Rydberg blockade on a 26-site patch of the kagome lattice, at detuning Δ = 1

26 atoms sit on a triangular grid of spacing 1 (dots are empty):
 .   .   .   .   .   1
   .   .   .   2   3   .
 .   .   4   .   5   .
   6   .   7   8   9  10
 .  11   .  12   .  13
   .  14  15  16  17   .
18   .  19   .  20   .
  21  22  23  24  25   .
 .  26   .   .   .   .
A radius of 2.3 blockades 110 pairs. No such pair may be doubly excited. In units of half the Rabi frequency, H = −Σ σˣᵢ − Δk on the allowed configurations, where k counts excited atoms and Δ = 1. Bound the lowest energy E₀.

Bounds, including those on Hψ/ψ, ⟨k⟩ and the cliques' levels, are rounded outwards (lower ones down, upper ones up). Widths come from the printed bounds.

Keeping the blockade only inside the cliques {1,2,3,5}, {4,6}, {7,11,12,14,15}, {8,9,10,13,17}, {16,20,23,24,25}, {18,19,21,22,26} enlarges the space, which can only lower the energy. Each clique is then a superatom whose drive grows as √size, with lowest level −(1 + √(1 + 4×5))/2 > −2.792, −(1 + √(1 + 4×4))/2 > −2.562 and −(1 + √(1 + 4×2))/2 = −2, so E₀ ≥ −4×2.792 − 2.562 − 2 = −15.73.

Off-diagonal elements are ≤ 0, so E₀ ≥ min Hψ/ψ for any ψ > 0 (Barta). The N(k) configurations with k excitations leave at most F(k) atoms free to be excited. Take ψ = 0.6ᵏ. Then Hψ/ψ (last column) is lowest for an excited set that leaves the most free:
k | N | such a set | its free atoms | F | −k/0.6 − k − 0.6F ≥
0 | 1 | {} | {1…26} | 26 | −15.6
1 | 26 | {1} | {4,6…26} | 22 | −15.87
2 | 215 | {1,6} | {8,9,10,12,13,15…26} | 17 | −15.54
3 | 700 | {1,4,10} | {14,15,16,18…26} | 12 | −15.2
4 | 919 | {1,4,9,25} | {14,15,18,19,21,22,26} | 7 | −14.87
5 | 431 | {1,6,10,12,25} | {18,21,22,26} | 4 | −15.74
6 | 56 | {1,4,9,14,20,26} | {} | 0 | −16
So this ψ gives E₀ ≥ −16.00. From above, ψ = 0.6ᵏ weights the rows by N×0.36ᵏ ≈ 1, 9.36, 27.9, 32.7, 15.4, 2.61, 0.122. The unrounded weights give ⟨k⟩ ≥ 2.679, so E₀ ≤ −(1 + 2/0.6)⟨k⟩ ≤ −11.60.

Now let ψ be any function of k. Barta gives E₀ ≥ −15.3 if every ratio r(k) = ψ(k+1)/ψ(k) has F(k)r(k) ≤ 15.3 − k − k/r(k−1). Rounding each down:
  r(0) = 15.3/26 → 0.5884
  r(1) = (15.3 − 1 − 1/0.5884)/22 → 0.5727
  r(2) = (15.3 − 2 − 2/0.5727)/17 → 0.5769
  r(3) = (15.3 − 3 − 3/0.5769)/12 → 0.5916
  r(4) = (15.3 − 4 − 4/0.5916)/7 → 0.6483
  r(5) = (15.3 − 5 − 5/0.6483)/4 → 0.6468
and finally 15.3 − 6 − 6/0.6468 ≈ 0.024 ≥ 0. This is a tridiagonal eigenproblem with squared off-diagonals (k+1)F(k) = 26, 44, 51, 48, 35, 24. Rayleigh's upper bound replaces F(k) by its mean (k+1)N(k+1)/N(k), giving 26, 2²×215/26 ≈ 33.1, 3²×700/215 ≈ 29.3, 4²×919/700 ≈ 21.0, 5²×431/919 ≈ 11.7, 6²×56/431 ≈ 4.68.

Barta's and Rayleigh's bounds, each optimized separately, with parameters counted after symmetry and widths relative to the 6.4548 that driving provably gains below −6:
  ψ(k), from the two tridiagonal eigenvalues (6 parameters): [−15.2984, −11.7108], 56%
  a factor per excited atom (26 parameters, 0.3 s): [−15.0111, −12.3453], 41%
  × a function of k (31 parameters, 0.2 s): [−14.0356, −12.3670], 26%
  × a factor per free atom (56 parameters, 1 s): [−12.9273, −12.4435], 7.5%
  eigenvector (all 2348 configurations): [−12.4549, −12.4548]

Elsewhere ψ(k) gives [−5.33, −4.65] at Δ = −4, [−12.14, −9.36] at Δ = 0, [−19.22, −15.09] at Δ = 2 and [−121.19, −120.23] at Δ = 20. For large Δ the ends approach −6Δ − 24/Δ and −6Δ − 4.68/Δ.